²⁹Si in Elliott's model with spin–orbit coupling and pairing: Casimir bounds

²⁹Si is modelled as six protons and seven neutrons in the sd shell, a finite basis of six oscillator orbitals, outside ¹⁶O. In MeV,
H = −0.05 Q·Q − 2 Σl·s − 0.4 P,
where Q = Σ √(16π/5) r²Y₂ is Elliott's quadrupole operator within the shell (oscillator length 1), Σl·s is the spin–orbit coupling, and P is isovector pairing, which has the eigenvalue 6 on one fully coherent L = S = 0 pair. Bound the ground-state energy E.

Bounds are rounded outwards (lower ones down, upper ones up). Gaps come from the printed numbers.

E is at least the sum of the terms' separate minima, which group theory bounds. Q·Q = 4C − 3L(L + 1) ≤ 4C, with the SU(3) Casimir C = λ² + μ² + λμ + 3λ + 3μ. The orbital symmetry is a Young diagram of 13 boxes, with at most four columns (for the four spin–isospin states). Its greatest C comes from giving its rows to orbitals (n_z, n_x, n_y) in an extreme order, with λ = Σ(n_z − n_x) and μ = Σ(n_x − n_y). For [4 4 4 1],
4·(2,0,0) + 4·(1,1,0) + 4·(0,2,0) + (1,0,1) = (13, 12, 1), so (λ, μ) = (1, 11) and C = 169.
Another order gives 4·(2,0,0) + 4·(1,1,0) + 4·(1,0,1) + (0,2,0) = (16, 6, 4), so (λ, μ) = (10, 2) and C = 160.
The best eight of the 16 diagrams are:
diagram | quanta | (λ, μ) | C | −0.2 C
[4 4 4 1] | (13, 12, 1) | (1, 11) | 169 | −33.8
[4 4 3 2] | 4·(2,0,0) + 4·(1,1,0) + 3·(0,2,0) + 2·(1,0,1) = (14, 10, 2) | (4, 8) | 148 | −29.6
[4 4 3 1 1] | 4·(2,0,0) + 4·(1,1,0) + 3·(0,2,0) + (1,0,1) + (0,1,1) = (13, 11, 2) | (2, 9) | 136 | −27.2
[4 3 3 3] | 4·(2,0,0) + 3·(1,1,0) + 3·(1,0,1) + 3·(0,2,0) = (14, 9, 3) | (5, 6) | 124 | −24.8
[4 4 2 2 1] | 4·(2,0,0) + 4·(1,1,0) + 2·(1,0,1) + 2·(0,2,0) + (0,1,1) = (14, 9, 3) | (5, 6) | 124 | −24.8
[4 3 3 2 1] | 4·(2,0,0) + 3·(1,1,0) + 3·(0,2,0) + 2·(1,0,1) + (0,1,1) = (13, 10, 3) | (3, 7) | 109 | −21.8
[4 4 2 1 1 1] | 4·(2,0,0) + 4·(1,1,0) + 2·(1,0,1) + (0,2,0) + (0,1,1) + (0,0,2) = (14, 7, 5) | (7, 2) | 94 | −18.8
[4 3 3 1 1 1] | 4·(2,0,0) + 3·(1,1,0) + 3·(1,0,1) + (0,2,0) + (0,1,1) + (0,0,2) = (14, 6, 6) | (8, 0) | 88 | −17.6

Next, l·s is 1 in d5/2, 0 in s1/2 and −3/2 in d3/2. Filling in that order with protons and with neutrons, Σl·s ≤ [6·1] + [6·1 + 1·0] = 12. The SO(5) quasi-spin Casimir gives P = (13 − v)(17 − v)/8 + [t(t + 1) − T(T + 1)]/2, when v nucleons of isospin t are unpaired. For T ≥ 1/2, its greatest values are 24 at (v, t, T) = (1, 1/2, 1/2), 45/2 at (1, 1/2, 3/2), 20 at (1, 1/2, 5/2), 19 at (3, 3/2, 1/2) and 35/2 at (3, 1/2, 1/2). Together, E ≥ −33.8 − 2·12 − 0.4·24 = −67.4 MeV.

The density-matrix conditions DQG (⟨O†O⟩ ≥ 0 for O quadratic in the nucleon operators) and T1, T2 (⟨O†O + OO†⟩ ≥ 0 for cubic O), averaged over isospin with ⟨T²⟩ ≥ 3/4, treat the terms together. The caps Q·Q ≤ 676, Σl·s ≤ 12 and P ≤ 24 can be added to them. Gaps to the best upper bound are shares of the quadrupole energy's cap, 33.8 MeV, and the relaxations' means are uncertified.
method | bound | gap | ⟨Q·Q⟩ | ⟨Σl·s⟩ | ⟨P⟩ | time
separate minima | ≥ −67.40 | 71% | – | – | – | –
DQG | ≥ −61.74 | 54% | 973.45 | 1.47 | 25.33 | 70 ms
DQG, caps | ≥ −55.21 | 35% | 676.00 | 6.07 | 23.14 | 70 ms
DQG, T1, T2 | ≥ −48.28 | 15% | 587.14 | 5.66 | 18.97 | 0.7 s
DQG, T1, T2, caps | ≥ −48.28 | 15% | 587.14 | 5.66 | 18.97 | 0.7 s
Hartree–Fock | ≤ −39.05 | – | 500.77 | 5.21 | 9.00 | 0.2 s
diagonalization | ≤ −43.33 | – | 548.06 | 5.23 | 13.66 | 12 s

The DQG optimum exceeds Q·Q's cap by 297.45 and P's cap by 1.33. Adding one cap alone raises its bound to −55.21 for Q·Q and −61.62 for P, and the other changes nothing to these digits. With T1 and T2, the caps add nothing to these digits. In the best trial state, the terms fall short of their caps by 0.05·(676 − 548.06) ≈ 6.40 MeV (Q·Q), 2·(12 − 5.23) ≈ 13.54 MeV (Σl·s) and 0.4·(24 − 13.66) ≈ 4.14 MeV (P). In all, −48.28 ≤ E ≤ −43.33 MeV, with the lower bound from the row for DQG, T1 and T2, whose own certificate isn't printed.